Cutting a nine-site piece of the triangular lattice into fragments: lower bounds in the Hubbard model

The sites, with one orbital each, lie on a triangular grid:

 1   2   3
   4   5   6   7
     8       9

The 14 nearest-neighbour bonds are 1–2–3, 4–5–6–7, 1–4, 2–4, 2–5, 3–5, 3–6, 4–8, 5–8, 6–9 and 7–9. The Hamiltonian is H = −t Σ hᵢⱼ + U Σ nᵢ↑nᵢ↓, where hᵢⱼ = Σσ (c†ᵢσ cⱼσ + h.c.) hops along a bond. Here t = 1 and U = 6, so energies are in units of t.

We bound E₀, the lowest energy of this finite lattice model with nine electrons, using interacting pieces of at most six sites.

Bounds are rounded outwards (lower ones down, upper ones up), unless marked “about”. Gaps and percentages come from the printed numbers.

From above, the best determinant found gives −3.261 and a Lanczos vector of spin 1/2 over 15,876 determinants gives E₀ ≤ −4.364, with a hopping energy of −8.34. For a lower bound, put xᵢ = nᵢ − 1 and qᵢ = xᵢ²/2. Since Σxᵢ = 0, the on-site terms equal 6Σqᵢ, and any multiple μΣxᵢ can be subtracted. If H is cut into pieces, E₀ is at least the sum of their lowest eigenvalues, each taken over all electron numbers N and spins S (Anderson's bound).

Start with the triangles. Each term is shared equally among those of the six pieces that contain it. Here μ = 0.

piece | how many | N, S | energy ≥
−(h₁₂ + h₁₄) − (1/2)h₂₄ + 6q₁ + 2(q₂ + q₄) | 1 | 3, 1/2 | −1.294
−h₂₃ − (1/2)(h₂₅ + h₃₅) + 2q₂ + 3q₃ + (3/2)q₅ | 1 | 3, 1/2 | −1.319
−(1/2)(h₂₄ + h₂₅ + h₄₅) + 2(q₂ + q₄) + (3/2)q₅ | 1 | 3, 1/2 | −0.696
−(1/2)h₃₅ − (h₃₆ + h₅₆) + 3(q₃ + q₆) + (3/2)q₅ | 1 | 3, 1/2 | −1.646
−(1/2)h₄₅ − (h₄₈ + h₅₈) + 2q₄ + (3/2)q₅ + 6q₈ | 1 | 3, 1/2 | −1.332
−(h₆₇ + h₆₉ + h₇₉) + 3q₆ + 6(q₇ + q₉) | 1 | 3, 1/2 | −1.155

So E₀ ≥ −1.294 − 1.319 − 0.696 − 1.646 − 1.332 − 1.155 = −7.442. The pieces' ground states disagree: ⟨h₄₅⟩ is 0.04 in {4, 5, 8} but 1.11 in {2, 4, 5} (the symmetry-averaged trial state has 0.33), and ⟨q₅⟩ is 0.041 in {2, 3, 5} but 0.124 in {2, 4, 5} (the trial state has 0.098). Moving a little of a term to the piece where it contributes the higher energy raises the sum.

The next table tunes the shares, then adds a free-electron piece that spans the whole graph (its minimum is −Σ|one-electron levels|), and then lets overlapping pieces trade terms Sᵢ·Sⱼ, xᵢxⱼ and longer hops that cancel in the sum. Each entry has its own tuned μ. A piece that lies inside a larger one is dropped.

pieces | how many | sites in each | equal | tuned | free piece | trades | gap/hopping energy | seconds
bonds | 14 | 2 | −17.721 | −17.585 | −10.829 | −10.829 | 78% | 3.4
stars (a site and its neighbours) | 4 | 5–6 | −5.460 | −4.852 | −4.852 | −4.752 | 4.7% | 14
connected triples | 23 | 3 | −10.296 | −6.724 | −6.624 | −6.528 | 26% | 11
triangles | 6 | 3 | −7.435 | −6.844 | −6.643 | −6.623 | 27% | 1.7
connected sets of four | 34 | 4 | −9.737 | −5.403 | −5.403 | −5.297 | 11% | 47
fused triangles (joined in pairs where they share a bond) | 5 | 3–4 | −6.795 | −5.726 | −5.726 | −5.651 | 15% | 2.5

For the stars, the three steps remove 55%, 0% and 9% of the equal shares' gap. Without the free piece, the tuned bonds do worse than simply dropping U, which gives about −12.88.

Here is a whole certificate on the stars, with the shares from the column “tuned” rounded. Here μ = 0.6. A piece's slack is its mean in the trial state less its bound.

piece | copies | N, S | energy ≥ | slack
−0.65h₁₂ − 0.41h₁₄ − 0.34h₂₃ − 0.48h₂₄ − 0.15h₂₅ − 0.03h₃₅ − 0.11h₄₅ + 3.14q₁ + 3.56q₂ + 0.56q₃ + 1.12q₄ − 0.37x₁ − 0.12x₂ + 0.06x₃ − 0.16x₄ + 0.01x₅ | 1 | 5, 1/2 | −0.791 | 0.098
−0.35h₁₂ − 0.59h₁₄ − 0.42h₂₄ − 0.14h₂₅ − 0.27h₄₅ − 0.46h₄₈ − 0.18h₅₈ + 2.86q₁ + 0.98q₂ + 3.76q₄ + 0.06q₅ + 1.89q₈ − 0.23x₁ − 0.13x₂ − 0.08x₄ − 0.06x₅ − 0.07x₈ | 1 | 5, 1/2 | −0.837 | 0.070
−0.66h₂₃ − 0.1h₂₄ − 0.71h₂₅ − 0.95h₃₅ − 0.77h₃₆ − 0.62h₄₅ − 0.54h₄₈ − 0.75h₅₆ − 0.82h₅₈ + 1.46q₂ + 5.23q₃ + 1.12q₄ + 5.93q₅ + 2.24q₆ + 4.11q₈ − 0.35x₂ − 0.66x₃ − 0.36x₄ − 0.55x₅ − 0.32x₆ − 0.53x₈ | 1 | 6, 0 | −2.033 | 0.199
−0.02h₃₅ − 0.23h₃₆ − 0.25h₅₆ − (h₆₇ + h₆₉ + h₇₉) + 0.21q₃ + 0.01q₅ + 3.76q₆ + 6(q₇ + q₉) − 0.28x₆ − 0.6(x₇ + x₉) | 1 | 5, 1/2 | −1.205 | 0.134

So E₀ ≥ −0.791 − 0.837 − 2.033 − 1.205 = −4.866. The slacks add up to 0.501, which is this certificate's gap up to rounding, and 40% of that lies in the piece on {2, 3, 4, 5, 6, 8}. The best entry in the table of all the cuts gives −4.752 ≤ E₀ ≤ −4.364.